Effective mass along ∇z from the ground state's density, in a tetragonal lattice with space group P4/mnc

In the infinite continuum, H = −∇² + (∇²√ρ)/√ρ has ground state √ρ, where

ρ = 1 + 0.3 C₁ − 0.6 C₂
C₁ = cos x cos z + cos y cos z
C₂ = sin 2x sin y − sin x sin 2y

The coordinates are the phases of the reciprocal basis vectors, in which ∇² = ∂x² + ∂y² + 0.25∂z². For small k along ∇z the lowest band is φ|k|². Bound φ = m/m*, which is also a mean-field condensate's superfluid fraction at this density.

Bounds and percentage ranges are rounded outwards (lower limits down, upper ones up). Percentages come from the printed numbers.

For periodic u, the state √ρ exp(iκ(z + u)) has energy κ²J, where J = ⟨ρ|∇(z + u)|²⟩ is a mean over the cell. The best u is exact to order κ², so φ = min J/0.25. Subdividing the cell proves 0.04 ≤ ρ ≤ 1.96, so φ ≥ 0.04. By Cauchy–Schwarz, any conserved current also gives a lower bound. A uniform one gives φ ≥ 1/⟨1/ρ⟩ ≥ 0.63, and straight streamlines (Leggett) the mean of each line's harmonic mean, φ ≥ 0.94. At fixed z, ρ averages to 1, so no u(z) improves on φ ≤ 1.

Any u has a residual r = ∇·ρ∇(z + u), and correcting it would lower J by exactly ⟨r (−∇·ρ∇)⁻¹ r⟩. Replacing ρ there by its extremes puts the minimum between J − R/0.04 and J − R/1.96, where R = ⟨r (−∇²)⁻¹ r⟩. These five waves are needed, with −∇²f = tf:

wave | t | mean square
f₁ = cos x sin z + cos y sin z | 1.25 | 1/2
f₂ = sin 2z | 1 | 1/2
f₃ = cos x cos y sin 2z | 3 | 1/8
f₄ = cos 2x sin 2z + cos 2y sin 2z | 5 | 1/2
f₅ = sin 3x sin y sin z − sin x sin 3y sin z | 10.25 | 1/4

∇z·∇C₁ = −0.25 f₁ and ∇z·∇C₂ = 0. So u = 0 has r = −0.075 f₁ and R = 0.075²×(1/2)/1.25 ≈ 0.002250, giving 0.7750 ≤ φ ≤ 0.9955, which gains nothing from below. Next vary u in f₁.

−∇·(C₁∇f₁) = (1/4) f₂ + (3/2) f₃ + (5/8) f₄
−∇·(C₂∇f₁) = (13/8) f₅

With coefficient c₁, J = 0.25 + 0.075 c₁ + 0.625 c₁². Near its minimum, u = −0.06 f₁ has J ≈ 0.2478 and
r = 0.0045 f₂ + 0.027 f₃ + 0.01125 f₄ − 0.0585 f₅.
Then R ≈ 0.0001366 (61% from f₅, 22% from f₃, 9.3% from f₄ and the rest from f₂), so 0.977 ≤ φ ≤ 0.991. The best u has the symmetry of ∇z·∇ρ, and all such waves up to a cutoff give:

symmetrized waves in u | J/0.25 ≤ | φ ≥ | φ ≤ | width/(1 − φ) | time
2 with t ≤ 1.25 | 0.991 | 0.978 | 0.991 | 134% | 0.9 ms
5 with t ≤ 4 | 0.991 | 0.980 | 0.991 | 113% | 0.8 ms
11 with t ≤ 7.25 | 0.9908 | 0.9822 | 0.9906 | 87% | 0.8 ms
26 with t ≤ 13.25 | 0.9904 | 0.9889 | 0.9904 | 15% | 1 ms
59 with t ≤ 24 | 0.99037 | 0.98937 | 0.99035 | 10% | 1 ms
130 with t ≤ 40.25 | 0.99032 | 0.99011 | 0.99031 | 2.1% | 3 ms
288 with t ≤ 68 | 0.990303 | 0.990245 | 0.990301 | 0.58% | 7 ms
475 with t ≤ 95.25 | 0.990300 | 0.990276 | 0.990299 | 0.24% | 12 ms

So 1.009796 ≤ m*/m ≤ 1.009820. The table's percentages take 1 − φ as 0.009701. Second order in ρ − 1 gives 1 − 0.002250/0.25, which is provably too high, by 7.2% to 7.5% of 1 − φ. Along ∇x, φ lies in [0.857, 0.871], so that direction is heavier.

Changing the modulation gives:

ρ | second order | certified φ
1 + 0.15 C₁ − 0.3 C₂ | 0.99775 | [0.99771, 0.99772]
1 − 0.6 C₂ | 1 | 1
1 + 0.3 C₁ | 0.99100 | [0.99076, 0.99077]